The mean square radius and mean inverse radius of a valence electron in Hellmann's pseudopotential, for l = 2

One particle moves in the 3D continuum with H = −½∇² + V, where V = −1/r + 3 exp(−r)/r. Its lowest state with angular momentum l = 2 is ψ, with energy E₀. Enclose the mean square radius ⟨r²⟩ and the mean inverse radius ⟨1/r⟩, using trial functions that are r² exp(−κr) times a polynomial of n terms. Bounds are rounded outwards. Widths are taken from the printed bounds; other table entries, intermediate steps and diagnostics use unrounded values.

The bound τ is rounded up, except where it multiplies another number. The table's energies E are rounded up too.

The core term is positive, so V ≥ −1/r, and the second l = 2 level is at least that Coulomb problem's, β = −1/32.

Take the radial trial function φ = g = r² exp(−3r/10). Averages over the density g²r² are [rᵏ exp(−μr)] = (243/6250000)(k + 6)!/(3/5 + μ)^(k + 7). Hφ = hg, with h = −1/(10r) − 9/200 + 3 exp(−r)/r. So E = [h] ≈ −1/100 − 9/200 + 0.0008342743 ≈ −0.054166, and [h²] ≈ 3/25000 + 9/10000 + 81/40000 − 5.339355×10⁻⁵ − 7.508469×10⁻⁵ + 7.068272×10⁻⁵ ≈ 0.00298720, which before rounding leaves the variance σ² ≈ 5.3279×10⁻⁵. By Temple and Eckart, φ's angle to ψ has tan θ ≤ τ = σ/(β − E) = 0.0072992/0.022916 ≈ 0.319.

A small angle alone does not bound an unbounded A. But expanding ⟨ψ|A|φ⟩ about either state shows that their means differ by at most τ(Δ + Δ_ψ), where Δ and Δ_ψ are the standard deviations of A in φ and ψ. For A = r², φ has ⟨A⟩ = 1400/9 ≈ 155.6 and ⟨A²⟩ = 350000/9, so Δ = 121.2. The gap limits ψ's spread: Aψ's excited part has the energy ½⟨A′²⟩, so Δ_ψ² ≤ ⟨A′²⟩/(2(β − E)) = 87.28⟨r²⟩. The unknown X = ⟨r²⟩ then obeys X ≤ 194.2 + 2.976√X, so X ≤ 240.3. From below, A ≥ 0 is enough (Weinhold): ⟨A⟩ ≥ ⟨ψ|A|φ⟩²/155.6 ≥ (155.6 − 0.3185×121.2)²/(155.6(1 + τ²)) ≈ 79.82.

For A = 1/r, φ has ⟨A⟩ = 1/10 = 0.1 and ⟨A²⟩ = 3/250, so Δ = 0.04472. For l = 2, the kinetic energy T obeys T/2 − 1/r ≥ −1/9, so T ≤ 2(H + 1/9), and Hardy's 1/r² ≤ 8T/25 gives Δ_ψ² ≤ 0.03645 − ⟨A⟩² ≤ 0.1789², with the lower bound found next. So ⟨A⟩ ≤ 0.1000 + 0.3185×(0.04472 + 0.1789) ≈ 0.1713. From below, A ≥ 0 is enough (Weinhold): ⟨A⟩ ≥ ⟨ψ|A|φ⟩²/0.1000 ≥ (0.1000 − 0.3185×0.04472)²/(0.1000(1 + τ²)) ≈ 0.06676.

Each row takes the round κ with the least τ, in a range set by a numerical estimate of ⟨r⟩, with round coefficients up to n = 2 and Ritz vectors beyond, all evaluated in exact rationals. The times leave out the search:
n | κ | ms | E | σ | τ | ⟨r²⟩ in φ | in ψ | ⟨1/r⟩ in φ | in ψ
1 | 3/10 | 0.4 | −0.0541657 | 0.00730 | 0.319 | 155.6 | [79, 241] | 0.1000 | [0.066, 0.172]
2 | 2/5 | 0.8 | −0.0543666 | 0.00387 | 0.168 | 127.5 | [96, 163] | 0.1070 | [0.090, 0.143]
3 | no smaller τ found | – | – | – | – | – | – | – | –
4 | 1/2 | 3 | −0.0544159 | 0.00285 | 0.123 | 130.4 | [106, 157] | 0.1069 | [0.094, 0.133]
6 | 1/2 | 5 | −0.0544526 | 0.000567 | 0.0245 | 134.1 | [129, 140] | 0.1063 | [0.1040, 0.1113]
8 | 2/5 | 11 | −0.0544529 | 0.000220 | 0.00947 | 134.2 | [132.2, 136.3] | 0.1062 | [0.1053, 0.1082]
12 | 3/5 | 22 | −0.0544529 | 3.04×10⁻⁵ | 0.00132 | 134.23 | [133.96, 134.51] | 0.10625 | [0.10613, 0.10652]

The last intervals are 0.41% and 0.37% of their middles wide. Finite differences (uncertified) give ⟨r²⟩ = 134.2 and ⟨1/r⟩ = 0.1062, and the rest of the spectrum from −0.0307, so β keeps 98% of the gap. The worked φ's true tan θ is 0.097, against 0.32. For ⟨r²⟩, the true Δ_ψ is 102, against the last row's bound of 108.